Sums of squares for the gap of an AKLT chain with biaxial anisotropy

On an infinite chain with the Cartesian spin-1 states |x⟩, |y⟩, |z⟩, Ω has amplitudes ⋯A(s₁)A(s₂)⋯, where
A(x) = [[0,3], [3,0]]
A(y) = [[0,4], [−4,0]]
A(z) = [[6,0], [0,−6]]
In H = Σhᵢ, each h projects 2 adjacent sites on the kernel of their density matrix in Ω. Bound the bulk gap Δ.

All bounds are rounded outwards (lower ones down, upper ones up). The percentage width comes from the printed bounds, as does the factor after “at least”, which is rounded down.

The entries of A(s₁)A(s₂) give the 2-site states that occur in Ω:
(1,1): 9|xx⟩ − 12|xy⟩ + 12|yx⟩ − 16|yy⟩ + 36|zz⟩
(1,2): −18|xz⟩ − 24|yz⟩ + 18|zx⟩ + 24|zy⟩
(2,1): 18|xz⟩ − 24|yz⟩ − 18|zx⟩ + 24|zy⟩
(2,2): 9|xx⟩ + 12|xy⟩ − 12|yx⟩ − 16|yy⟩ + 36|zz⟩
They span 4 of 9 dimensions. Products of length 2 span all 2×2 matrices and 3 sites have exactly 4 zero-energy states. So on any longer stretch those differ only by their end indices, and Ω is the infinite chain's only one. The range of h, split into the parts P that it does not mix, is the orthogonal complement, spanned by these vectors:
P₁: 4|xx⟩ − |zz⟩; 9|yy⟩ + 4|zz⟩
P₂: |xy⟩ + |yx⟩
P₃: |xz⟩ + |zx⟩
P₄: |yz⟩ + |zy⟩

The transfer map E(X) = ΣA(s)XA(s)ᵀ is [[36,25], [25,36]] on X₁₁,X₂₂ and [[−36,−7], [−7,−36]] on X₁₂,X₂₁. From (x + 43)(x + 29)(x − 11)(x − 61) = 0 its top eigenvalue is λ = 61, with left eigenvector L = diag(1, 1) and right R = diag(1, 1). The next in modulus is −43, so the correlation length is 2.86.

One site has density matrix [[9,0,0], [0,16,0], [0,0,36]]/61. A single mode Σₓe^(ikx)(Oₓ − ⟨O⟩)Ω is orthogonal to Ω, so Δ is at most its energy f/S, where f and S are the Fourier sums over all x of ⟨O₀†HOₓ⟩ and of the connected Cₓ = ⟨O₀†Oₓ⟩. Cₓ and S come from unrounded values. Leaving out each O that repeats a bound:
O | ⟨O⟩ | C₀, C₁, C₂ | f | k | S | Δ ≤
|x⟩⟨x| | 9/61 | 468/3721, 0, 0 | 0.1671 − 0.08440 cos k | 0 | 468/3721 | 0.658
|x⟩⟨y| | 0 | 16/61, −144/3721, −0.00698 | 1805632/6076393 − (969536/6076393) cos k | 0 | 256/1525 | 50/61
|x⟩⟨z| | 0 | 36/61, −324/3721, 0.0414 | 0.6686 + 0.02799 cos k | π | 225/244 | 0.695
|y⟩⟨y| | 16/61 | 720/3721, 0, 0 | 0.3095 − 0.07747 cos k | 0 | 720/3721 | 1.20
|y⟩⟨z| | 0 | 36/61, −576/3721, 0.109 | 0.696 + 0.000160 cos k | π | 100/61 | 0.425
|z⟩⟨x| | 0 | 9/61, −324/3721, 0.0414 | 0.0964 − 0.0529 cos k | π | 117/244 | 0.312
|z⟩⟨y| | 0 | 16/61, −576/3721, 0.109 | 0.171 − 0.0338 cos k | π | 80/61 | 0.157
|z⟩⟨z| | 36/61 | 900/3721, 0, 0 | 0.3856 − 0.09812 cos k | 0 | 900/3721 | 1.19
Optimizing a plane wave of one tensor B that replaces the A's on 1, 2, 3, 4, 5 sites (8, 24, 72, 216, 648 parameters, 2 s) gives Δ ≤ 0.0578, 0.0576, 0.0575, 0.0575, 0.0575 at k = π.

A short certificate, checked exactly, is M = 0.5{h₁,h₂} + 0.5{h₂,h₃} + {h₁,h₃} + ΣᵢΣ_P aᵢ(P) Pᵢ ≥ 0, where h = ΣP:
P | a₁, a₂, a₃ | 1 − Σa
P₁ | 0.2, 0.5, 0.27 | 0.03
P₂ | 0.25, 0.45, 0.27 | 0.03
P₃ | 0.25, 0.49, 0.23 | 0.03
P₄ | 0.1, 0.79, 0.08 | 0.03
The anticommutators have total weight 1 at each distance up to 2, as in H², and farther terms commute and have products ≥ 0. So the translates of M add up to at most H² − 0.03H, and Δ ≥ 0.03.

Lower bounds. Let εₘ be the least nonzero level of m consecutive terms with open ends. Terms more than 1 apart commute, so their products are ≥ 0, and ‖h‖ ≤ 1. Squaring the block and adding its translates, as Knabe did, then gives Δ ≥ (mεₘ − 1)/(m − 1), which no length below makes positive. Gosset and Mozgunov's weights j(m + 1 − j) on the terms give (35/32)(ε₅ − 1/7) at m = 5. More flexibly, a semidefinite program makes Σᵢⱼhᵢhⱼ/(m − |i − j|) − γΣhᵢ/m + Y⊗1 − 1⊗Y ≥ 0 on the block, where Y acts on the excited states of m − 1 terms, within each class of strings that they connect. Over all translates Y cancels and only distant products are missing, so H² ≥ γH and Δ ≥ γ.
m | largest matrix | εₘ ≥ | Gosset–Mozgunov | unknowns in Y | γ | seconds
2 | 7 | 1/2 | none | 6 | none | 0.01
3 | 21 | 0.3175 | 7/288 | 78 | 0.0395 | 0.05
4 | 61 | 0.2296 | 0.0352 | 780 | 0.0524 | 0.6
5 | 183 | 0.1796 | 0.0401 | 7260 | 0.0562 | 71

What mattered at m = 4. Each version of that inequality is limited by a worst block state (uncertified), whose products at distance 0, 1, … add up to about the best γ, in units of its energy. With Y = 0 it has 14, 36, 36, 14% of its energy on successive terms, whereas Y forces equal shares.
version | % of its energy in the leading parts of h | products by distance | γ
Y = 0 | P₃: 53, P₂: 34, P₁: 12, P₄: 1 | 1.000, −1.028, 0.002, 0.0001 | none
no products beyond distance 1 | P₁: 44, P₃: 38, P₂: 15, P₄: 3 | 1.0000, −0.9583 | 0.0416
full | P₃: 56, P₂: 31, P₁: 13, the rest: <1 | 1.0000, −0.9478, 0.0001, 0.0001 | 0.0524
The best trial state puts 25, 25, 50, <1% of its energy in P₁, P₂, P₃, P₄.

So 0.0562 ≤ Δ ≤ 0.0575, a width of 2.3% of the upper bound. The level ε₅ exceeds Δ by a factor of at least 3.1. A ring of 9 sites has gap 0.114 (uncertified), but these bounds are for the infinite chain.